The dipole moment μ_z of indene from density matrices under an energy cap

Indene, C₉H₈, has the SMILES C1=Cc2ccccc2C1, whose order numbers its heavy atoms. Its heavy atoms are held planar, with these (x, y, z) in Å and their images under x → −x: C1 (0, 0.15, 2.40), C2 (0, 1.22, 1.58), C3 (0, 0.78, 0.18), C4 (0, 1.49, −1.02), C5 (0, 0.79, −2.23), C6 (0, −0.61, −2.23), C7 (0, −1.33, −1.03), C8 (0, −0.64, 0.17), C9 (0, −1.13, 1.60), H on C9 (0.88, −1.75, 1.82). The other hydrogens lie on the outer bisectors, with C–H = 1.09 Å. π means odd in x. Ĥ is the Coulomb Hamiltonian of 8 of its 10 valence π electrons (54 electrons in all are frozen) in 8 orbitals: π₂² π₃² π₄² π₅² of Hartree–Fock (RHF) in 6-31G, and the lowest 4 of the 5 virtual π combinations closest to the STO-3G space. Its rounded integrals define a finite-basis problem, not the continuum one. Energies are in mEh, with totals counted from E(RHF) = −345.336 Eh. The Fock levels are π₂ −490, π₃ −398 (33% on C2), π₄ −326 (25% each on C5 and C7), π₅ −290 (24% on C1), π₆ 195 (25% on C1), π₇ 238, π₈ 321 (32% on C2) and π₉ 475 (22% on C3). Percentages are uncertified weights of orbitals on atoms and, below, of vectors in excitations i → a of the RHF determinant (only the largest are listed).

ψ is the lowest of 1764 ¹A′ states (in Cs), and A is the dipole moment μ_z, Σqz over all charges q, about the centre of nuclear charge (in D). Operators are projected on these states. Enclose ⟨A⟩ in ψ by semidefinite programs over the 1108 elements of the one- and two-electron density matrices, given the electron number N, the spin S and an upper bound U on the energy. Bounds are rounded outwards. Widths are taken from the printed bounds; other table entries, intermediate steps and diagnostics use unrounded values.

The one-electron matrix of A has the rounded eigenvalues −11.5, −7.9, −2.3, −1.2, 4.3, 4.6, 10.4, 10.5, and the frozen electrons add −6.2. Filling the unrounded ones from either end with 4 pairs gives A₋ = −53 ≤ A ≤ A₊ = 54. Shell by shell, RHF gives −6.195 (frozen electrons) + 2×2.841 (π₂) − 2×3.053 (π₃) + 2×4.263 (π₄) − 2×0.671 (π₅) ≈ 0.57. Every state has ⟨O†O⟩ ≥ 0 for O ~ aa (D), a†a† (Q) and a†a (G), and ⟨O†O + OO†⟩ ≥ 0 for aaa (T1). For O ~ a†a that keep its spin and spatial symmetry, the eigenstate ψ also obeys 28 Brillouin equations ⟨[Ĥ, O]⟩ = 0 (B) and, being the lowest, stability, ⟨[O†, [Ĥ, O]]⟩ ≥ 0 (St). So ⟨A⟩ lies between the extremes of A over all density matrices that pass these tests and have ⟨Ĥ⟩ ≤ U; no gap is needed. With U = −87.55, from full CI, verified dual solutions give these intervals, whose widths are in units of 0.101, the distance from RHF's 0.565 to the uncertified true 0.464:
conditions | largest block | seconds | energy ≥ | ⟨A⟩ | width
D and occupations ≤ 2 | 36 | 1.5 | −1781 | [−46, 49] | 940
DQ | 36 | 1.7 | −633 | [−12, 14] | 260
DQG | 64 | 3.4 | −102 | [−2.2, 3.2] | 53
DQG + B | 64 | 3.1 | −102 | [−0.7, 1.6] | 23
DQG + T1 | 168 | 10 | −91.2 | [−0.9, 1.8] | 27
DQG + T1 + B | 168 | 9.0 | −91.2 | [0.03, 0.92] | 8.8

B removes 57% of the DQG width. It cannot raise the energy bound, since the relaxed set is closed under orbital rotations. T1 takes the distance from that bound to U from 14.45 to 3.65, for which a square-root law predicts a width of 5.4×√(3.65/14.45) ≈ 2.7; it is 2.7. Keeping occupations between 0 and 2, DQG + B gives [−1.5, 2.3] without D, [−1.1, 2.2] without Q and [−11, 13] without G.

On states of this N and S, with the squares O†O sorted by O's spin, the DQG certificates read, with rounded multipliers, A + 2.2 ⪰ 0.0950(U − Ĥ) + squares, whose mean in ψ includes 47% from singlet G, 26% from triplet G and 13% from singlet D; and 3.2 − A ⪰ 0.0971(U − Ĥ) + squares, whose mean in ψ includes 47% from singlet G, 27% from triplet G and 11% from singlet D. DQG's extreme one-electron density matrices (uncertified) differ most in:
element | of A | at the minimum | in ψ | at the maximum
π₅–π₆ | 4.1 | −0.177 | −0.004 | 0.170
π₄–π₇ | 3 | −0.097 | −0.002 | 0.090
π₅–π₇ | 1.8 | −0.052 | 0.002 | 0.061
π₄–π₆ | 1.6 | −0.053 | −0.010 | 0.052
The minimum has |⟨[Ĥ, O]⟩| = 160 for the rotation of π₅ into π₆, and a violated doublet T1 condition, led by a(π₄) a(π₄) a(π₇). The maximum has |⟨[Ĥ, O]⟩| = 160 for the rotation of π₅ into π₆, and a violated doublet T1 condition, led by a(π₄) a(π₄) a(π₇).

Looser caps give these intervals, beside the extremes over genuine states under the same cap:
cap U | all ¹A′ states (uncertified) | DQG | DQG + B | DQG + B + St
none | – | [−53, 54] | [−50, 52] | [−24, 26]
0 (RHF) | [−6, 7] | [−8, 9] | [−3.6, 4.6] | [−3.6, 4.6]
−80.3 (CISD) | [−1.4, 2.3] | [−2.8, 3.9] | [−1.0, 1.9] | [−1.0, 1.9]
−87.55 (full CI) | [0.41, 0.52] | [−2.2, 3.2] | [−0.7, 1.6] | [−0.7, 1.6]

Under the RHF and CISD caps, DQG + B gives a narrower interval than perfect knowledge of which density matrices belong to states would. With no cap, B and St leave 47% of DQG's interval, and B alone 95%. Every interval contains the RHF value, 0.565, so the direction of the correlation shift is not decided. ⟨A⟩ is positive, as DQG + T1 + B is the first to prove.